Seven strictly correlated electrons in a power-law dot with a dome-shaped core

In the continuous plane, seven electrons have a density ρ that is the sum of a part ∝ (1 − r²/4)³ for r < 2, holding 0.5, and a part ∝ (1 + r²/36)⁻⁵, holding 6.5. Pairs at distance d repel with w = 1/d − 1/√(d² + 4). V is the least mean repulsion of any plan, a joint distribution of the 7 positions with density ρ.

Bounds on V are rounded outwards (lower ones down, upper ones up), and percentages come from the printed numbers unless stated otherwise.

A first bound uses only ∫r²ρ = 0.5·0.8 + 6.5·12 = 78.4. As Σ_{i<j} d² = 7Σ|r_i|² − |Σr_i|², the mean d² of the 21 pairs is at most (1/3)·78.4 ≈ 26.1, and since w is falling and convex in d², V is at least 21 times w at that d²: V ≥ 0.282.

Upper bounds. The mean number N(r) within r is 1, 2, … at r = 0.990, 1.57, 2.16, 2.77, 3.51, 4.63. Cut ρ into 1400 thin annuli of equal weight, deal them into 200 equally likely configurations, optimize each one's angles and rotate it at random. Placing electrons at N(r) = t, 1 + t, 2 + t, … for 0 < t < 1 gives V ≤ 0.9831, the zigzag t, 2 − t, 2 + t, 4 − t, 4 + t, … gives 0.9474, and annealing the deal gives 0.9401 (4 s).

Lower bounds. Suppose w ≥ g = u(r) + u(r′) + Σ_{l≤L} K_l(r, r′) cos lθ at all radii and mutual angles θ, where each kernel K_l is positive semidefinite. Summed over all pairs and self-pairs, its term is a sum of squared multipole moments, which average at least those of ρ (zero for l > 0). So V ≥ 6∫ρu + ½∬ρρK₀ − ½Σ∫ρK_l(r, r). A semidefinite program finds g in 18 radial splines, and interval arithmetic checks it everywhere, lowering it slightly where needed. Gaps to the best plan are relative to its repulsion:
L | unknowns | V ≥ | gap | time | g at r = r′ = 2.5
0 | 171 | 0.5566 | 41% | 5 s | 0.0143
1 | 342 | 0.8429 | 10% | 8 s | 0.0344 + 0.0288 cos θ
2 | 513 | 0.9207 | 2.1% | 9 s | 0.0537 + 0.0573 cos θ + 0.0178 cos 2θ
3 | 684 | 0.9341 | 0.64% | 13 s | 0.0640 + 0.0721 cos θ + 0.0280 cos 2θ + 0.0067 cos 3θ
4 | 855 | no gain | 0.64% | 16 s | 0.0639 + 0.0719 cos θ + 0.0278 cos 2θ + 0.0066 cos 3θ
Terms of g under 0.00005 in size are left out.

So 0.9341 ≤ V ≤ 0.9401. What follows is uncertified. In the best plan, multipole fluctuations account for 11% of the unrounded gap (l = 0), 24% (l = 1) and 3% (l = 3). The rest is any other l, w − g on the plan's pairs, and discretization.

The bound's derivative approximates the Kantorovich potential v = δV/δρ; a trap −v would balance the repulsion. The last three columns are averages over the best plan, for an electron at r and for the count within r:
r | N(r) | ρ | v − v(7.1) | outward force | distance to nearest neighbour | count's variance
0.41 | 0.20 | 0.36 | 0.785 | 0.14 | 1.9 | 0.16
0.74 | 0.60 | 0.32 | 0.724 | 0.22 | 1.9 | 0.24
1.1 | 1.19 | 0.25 | 0.635 | 0.26 | 1.9 | 0.15
1.5 | 1.88 | 0.18 | 0.527 | 0.26 | 1.9 | 0.39
1.9 | 2.56 | 0.14 | 0.424 | 0.24 | 2.1 | 0.40
2.3 | 3.24 | 0.12 | 0.336 | 0.20 | 2.2 | 0.19
2.7 | 3.89 | 0.091 | 0.262 | 0.17 | 2.4 | 0.47
3.1 | 4.48 | 0.070 | 0.203 | 0.13 | 2.6 | 0.48
3.6 | 5.10 | 0.049 | 0.145 | 0.10 | 2.9 | 0.33
4.3 | 5.76 | 0.029 | 0.0890 | 0.067 | 3.5 | 0.30
5.4 | 6.39 | 0.012 | 0.0370 | 0.034 | 4.3 | 0.29
7.1 | 6.80 | 0.0029 | 0 | 0.013 | 5.8 | 0.16

How closely the rounded series for g follow w at r = r′ = 2.5:
θ | w | L = 1 | L = 2 | L = 4
15° | 1.0569 | 0.0622 | 0.1245 | 0.1621
30° | 0.3530 | 0.0593 | 0.1122 | 0.1401
45° | 0.1613 | 0.0548 | 0.0942 | 0.1101
60° | 0.0877 | 0.0488 | 0.0735 | 0.0794
75° | 0.0540 | 0.0419 | 0.0531 | 0.0538
90° | 0.0367 | 0.0344 | 0.0359 | 0.0361
105° | 0.0270 | 0.0269 | 0.0235 | 0.0259
120° | 0.0213 | 0.0200 | 0.0162 | 0.0207
150° | 0.0158 | 0.0095 | 0.0130 | 0.0155
180° | 0.0143 | 0.0056 | 0.0142 | 0.0132

Each program's dual is a relaxed pair distribution. In any plan 7 + 2⟨Σ_{i<j} cos lθ⟩ is a mean square, but these distributions need to keep it nonnegative only for l ≤ L:
l | L = 1 | L = 2 | L = 4 | plan
1 | 0.6 | 0.1 | 0.2 | 0.3
2 | −28 | 2.3 | 1.9 | 1.7
3 | 21 | −14 | 2.1 | 1.5
4 | 33 | 26 | 3 | 5
5 | −11 | 0.2 | 23 | 10
6 | −5 | 13 | −1.5 | 10

Some of the plan's configurations, as radii and angles from the outermost, with their repulsion before rounding:
6.0 at 0°, 5.3 at 86°, 2.6 at 222°, 2.2 at 309°, 2.0 at 136°, 1.7 at 41°, 0.29 at 233°: repulsion 0.906
6.6 at 0°, 4.3 at 80°, 2.9 at 213°, 2.6 at 304°, 1.7 at 131°, 1.5 at 30°, 0.51 at 247°: repulsion 0.914
5.1 at 0°, 4.1 at 74°, 3.3 at 210°, 2.5 at 300°, 1.8 at 131°, 1.2 at 28°, 0.67 at 233°: repulsion 0.948
4.5 at 0°, 3.9 at 72°, 3.6 at 206°, 2.5 at 297°, 1.8 at 130°, 1.1 at 26°, 0.81 at 228°: repulsion 0.968
7.2 at 0°, 3.6 at 70°, 3.2 at 295°, 3.1 at 189°, 1.4 at 7°, 1.2 at 120°, 0.93 at 247°: repulsion 0.919